The anatomy of a DQG certificate for triplet TaCH₂⁺, (6e, 8o)

The model geometry, chosen for the triplet, is planar Cs, with these bond lengths in Å: Ta–C 1.88; C–H1 1.12; C–H2 1.11. Angles: H1–C–H2 114°, H1–C–Ta 118°. H is the Coulomb Hamiltonian of 6 electrons in the 8 natural orbitals of a ³A″ CASSCF/def2-SVP (core potential on Ta) solution, with 7 inner orbitals (6 a′, 1 a″) kept full. This finite model is defined by its integrals in double precision, and its lower bounds say nothing about the continuum.

Orbitals (Cs labels; main atomic weights; outer means beyond the valence shells):
1 (a′): σ(Ta–C); C 2p 47%, Ta 5d 28%
2 (a″): π(Ta–C); Ta 5d 53%, C 2p 46%
3 (a″): Ta 5d
4 (a′): on Ta; Ta 6s 60%, Ta 5d 37%
5 (a″): π*(Ta–C); C 2p 52%, Ta 5d 46%
6 (a′): σ*(Ta–C); Ta 5d 33%, Ta 6s 25%, C 2p 21%
7 (a′): outer
8 (a′): σ*(C–H); H1 1s 21%, C 2p 18%, H2 1s 15%, non-valence 34%

The determinant Φ with occupations |22110000⟩ and unpaired spins up lies at −95.0046 hartree. E is H's lowest triplet eigenvalue, in millihartree (mEh) from there, and −E will be called the correlation energy. Which spin and symmetry blocks of the D, Q and G conditions carry the lower bound, and which squares hold its slack?

Energy bounds are rounded outwards (lower ones down, upper ones up). The gaps and percentages that follow come from the printed numbers, except the channels' shares in Φ and Ψ, which are rounded to add up to 100%.

⟨H⟩ is linear in the one- and two-electron density matrices (the moments), so its minimum under conditions that every state obeys is a lower bound, here certified in interval arithmetic. The minimizing moments are called the optimum. With annihilators a, occupations n = a†a and their total N, ⟨B†B⟩ ≥ 0 for any linear combination B of monomials aa (D), a†a† (Q) or a†a (G). For aaa (T1) or a†aa (T2), the three-electron terms cancel in ⟨B†B + BB†⟩ ≥ 0. T2′ is ⟨B†B + CC†⟩ ≥ 0, where C is of type a†aa and B adds single annihilators to it. The moments are averaged over the triplet (Φ's and Ψ's below, too), and obey the sum rules ⟨S²⟩ = 2 and ⟨X(N − 6)⟩ = 0 for X = 1 or a†a. So the 6 electrons form 5 singlet and 10 triplet pairs, and the 10 holes 14 and 31. The singlet operators are P(p,q) = (a_p↑a_q↓ + a_q↑a_p↓)/√2, P(p,p) = a_p↑a_p↓ and C(p,q) = (a†_p↑a_q↑ + a†_p↓a_q↓)/√2, and the triplets are represented by R(p,q) = a_p↑a_q↑ and M(p,q) = a†_p↑a_q↓. Each condition thus splits into a singlet and a triplet channel, which are matrices with a row for each operator.

Full CI (762 ³A″ functions) gives a state Ψ with the leading weights |22110000⟩ 0.914, |20112000⟩ 0.038, |11111100⟩ 0.020, |21111000⟩ 0.010, |02110200⟩ 0.0076, |02110002⟩ 0.0016 and occupations 1.951, 1.886, 1.000, 1.000, 0.113, 0.042, 0.004, 0.004. Ψ proves E ≤ −81.440 and is numerically exact, so a lower bound's gap to that is its own slack. DQG gives E ≥ −91.96 in 0.4 s, a gap of 10.52 mEh, or 13% of the correlation energy.

The multipliers found write H − L = Σ w B†B, with L the bound and w ≥ 0 in mEh, up to the sum rules and the spin average. So in Φ the squares add up to −L = 91.96 mEh. These are the largest, with the leading terms of each normalized B (all such details are uncertified).
block | terms of B that annihilate Φ | its other terms | w | ⟨B†B⟩ in Φ | product
G singlet A′ | 0.69 C(1,6) − 0.42 C(2,5) − 0.27 C(1,7) + … | −0.25 C(3,3) − 0.20 C(4,4) − 0.19 C(5,2) + 0.16 C(1,1) + 0.13 C(6,1) + … | 990 | 0.055 | 54.5
G triplet A′ | 0.70 M(1,6) − 0.47 M(2,5) − 0.40 M(8,8) + … | 0.12 M(5,2) − 0.08 M(6,1) + 0.07 M(3,3) + 0.07 M(4,4) + … | 266 | 0.028 | 7.45
G singlet A′ | 0.74 C(1,7) − 0.49 C(2,5) + 0.22 C(6,7) + … | 0.13 C(2,2) − 0.12 C(3,3) − 0.10 C(5,2) − 0.06 C(1,1) + 0.05 C(6,1) + … | 412 | 0.015 | 6.18
D singlet A′ | 0.74 P(8,8) + 0.56 P(7,7) − 0.26 P(6,7) + … | 0.09 P(1,1) + 0.04 P(2,2) | 534 | 0.0094 | 5.02
That is 80% of the sum.

In Ψ they add up to the gap, and the bound would be exact if every B annihilated Ψ. These are the largest there.
block | terms of B that annihilate Φ | its other terms | w | ⟨B†B⟩ in Ψ | product
G singlet A′ | 0.69 C(1,6) − 0.42 C(2,5) − 0.27 C(1,7) + … | −0.25 C(3,3) − 0.20 C(4,4) − 0.19 C(5,2) + 0.16 C(1,1) + 0.13 C(6,1) + … | 990 | 0.0014 | 1.39
G singlet A′ | 0.75 C(2,3) + 0.48 C(3,5) − 0.21 C(6,8) + … | 0.22 C(5,3) + 0.15 C(3,2) + 0.07 C(3,3) − 0.05 C(1,1) + … | 29.0 | 0.029 | 0.841
G singlet A′ | 0.74 C(1,7) − 0.49 C(2,5) + 0.22 C(6,7) + … | 0.13 C(2,2) − 0.12 C(3,3) − 0.10 C(5,2) − 0.06 C(1,1) + 0.05 C(6,1) + … | 412 | 0.0015 | 0.618
D triplet A′ | 0.64 R(1,6) − 0.60 R(2,5) + 0.45 R(1,7) + … | none above 0.01 | 342 | 0.0018 | 0.616
That is 33% of the sum.

Each channel's share of those two sums, over all its squares before rounding, and the bound without it:
channel | rows | in Φ | in Ψ | E ≥ without it | factor on the gap
D singlet | 36 | 7% | 14% | −99.45 | ×1.71
D triplet | 28 | < 1% | 12% | −93.63 | ×1.16
Q singlet | 36 | 2% | 2% | −93.23 | ×1.12
Q triplet | 28 | < 1% | < 1% | −91.96 | ×1.00
G singlet | 64 | 72% | 51% | −356 | ×26.1
G triplet | 64 | 19% | 21% | −101.8 | ×1.94

Without the G singlet, the optimum violates G, for example on orbitals 1 [σ(Ta–C)], 2 [π(Ta–C)], 5 [π*(Ta–C)] and 6 [σ*(Ta–C)]. Take B₁ = a†₅↑a₂↑, B₂ = a†₂↓a₅↓ and B₃ = a†₁↑a₆↑.
rounded mean of | Ψ | optimum
B₁†B₁ = n₂↑(1−n₅↑) = n₂↑ − n₂↑n₅↑ | 0.938 | 0.840
B₂†B₂ = (1−n₂↓)n₅↓ = n₅↓ − n₂↓n₅↓ | 0.051 | 0.155
B₃†B₃ = (1−n₁↑)n₆↑ = n₆↑ − n₁↑n₆↑ | 0.019 | 0.141
B₁†B₂ = a†₂↑a₅↑a†₂↓a₅↓ = a†₂↑a†₂↓a₅↓a₅↑ | −0.191 | −0.352
B₁†B₃ = a†₂↑a₅↑a†₁↑a₆↑ = −a†₁↑a†₂↑a₆↑a₅↑ | 0.048 | 0.337
B₂†B₃ = a†₅↓a₂↓a†₁↑a₆↑ = −a†₁↑a†₅↓a₆↑a₂↓ | −0.013 | −0.001
For B = B₁ + B₂ − B₃, the last column gives ⟨B†B⟩ = 0.840 + 0.155 + 0.141 − 2×0.352 − 2×0.337 + 2×0.001 = −0.240, against 0.556 in Ψ.

Without the G triplet, the optimum violates G, for example on orbitals 1 [σ(Ta–C)] and 6 [σ*(Ta–C)]. Take B₁ = a†₆↑a₆↓ and B₂ = a†₁↑a₁↓.
rounded mean of | Ψ | optimum
B₁†B₁ = (1−n₆↑)n₆↓ = n₆↓ − n₆↑n₆↓ | 0.012 | 0.005
B₂†B₂ = (1−n₁↑)n₁↓ = n₁↓ − n₁↑n₁↓ | 0.012 | −0.003
B₁†B₂ = a†₆↓a₆↑a†₁↑a₁↓ = a†₁↑a†₆↓a₆↑a₁↓ | −0.008 | −0.013
The last column's −0.003 for B₂ is already impossible, and the cross term makes it worse. For B = B₁ + B₂, ⟨B†B⟩ = 0.005 − 0.003 − 2×0.013 = −0.024, against 0.008 in Ψ.

Without the D singlet, the optimum violates D, for example on orbitals 3 [Ta 5d] and 6 [σ*(Ta–C)]. Take B₁ = a₆↓a₆↑ and B₂ = a₃↓a₃↑.
rounded mean of | Ψ | optimum
B₁†B₁ = n₆↑n₆↓ | 0.010 | 0.007
B₂†B₂ = n₃↑n₃↓ | 0.000 | 0.001
B₁†B₂ = a†₆↑a†₆↓a₃↓a₃↑ | 0.000 | −0.066
In the last column the cross term's size exceeds the Cauchy–Schwarz limit √(0.007×0.001) = 0.003. For B = B₁ + B₂, ⟨B†B⟩ = 0.007 + 0.001 − 2×0.066 = −0.124, against 0.010 in Ψ.

Without the D triplet, the optimum violates D, for example on orbitals 2 [π(Ta–C)] and 5 [π*(Ta–C)]. For B = a₅↑a₂↑, B†B = n₂↑n₅↑ has the mean 0.0053 in Ψ, but −0.0017 in that optimum.

Without the Q singlet, the optimum violates Q, for example on orbitals 1 [σ(Ta–C)] and 4 [on Ta]. Take B₁ = a†₁↑a†₁↓ and B₂ = a†₄↑a†₄↓.
rounded mean of | Ψ | optimum
B₁†B₁ = (1−n₁↑)(1−n₁↓) = 1 − n₁↑ − n₁↓ + n₁↑n₁↓ | 0.013 | 0.016
B₂†B₂ = (1−n₄↑)(1−n₄↓) = 1 − n₄↑ − n₄↓ + n₄↑n₄↓ | 0.001 | 0.001
B₁†B₂ = a₁↓a₁↑a†₄↑a†₄↓ = a†₄↑a†₄↓a₁↓a₁↑ | 0.000 | −0.053
In the last column the cross term's size exceeds the Cauchy–Schwarz limit √(0.016×0.001) = 0.004. For B = B₁ + B₂, ⟨B†B⟩ = 0.016 + 0.001 − 2×0.053 = −0.089, against 0.014 in Ψ.

Dropping a single symmetry block of G gives these lower bounds, and factors on the gap.
symmetry | rows | singlet | triplet
A′ | 34 | −353 (×25.8) | −100.89 (×1.85)
A″ | 30 | −97.67 (×1.54) | −92.82 (×1.08)

Adding three-index channels to DQG, one at a time:
added | rows | E ≥ | gap closed | seconds
T1 doublet | 168 | −87.12 | 46% | 1.0
T1 quartet | 56 | −91.83 | 1.2% | 0.5
T2′ doublet | 520 | −82.289 | 92% | 5.6
T2′ quartet | 224 | −87.82 | 39% | 1.2
all four | 968 | −82.285 | 92% | 8.2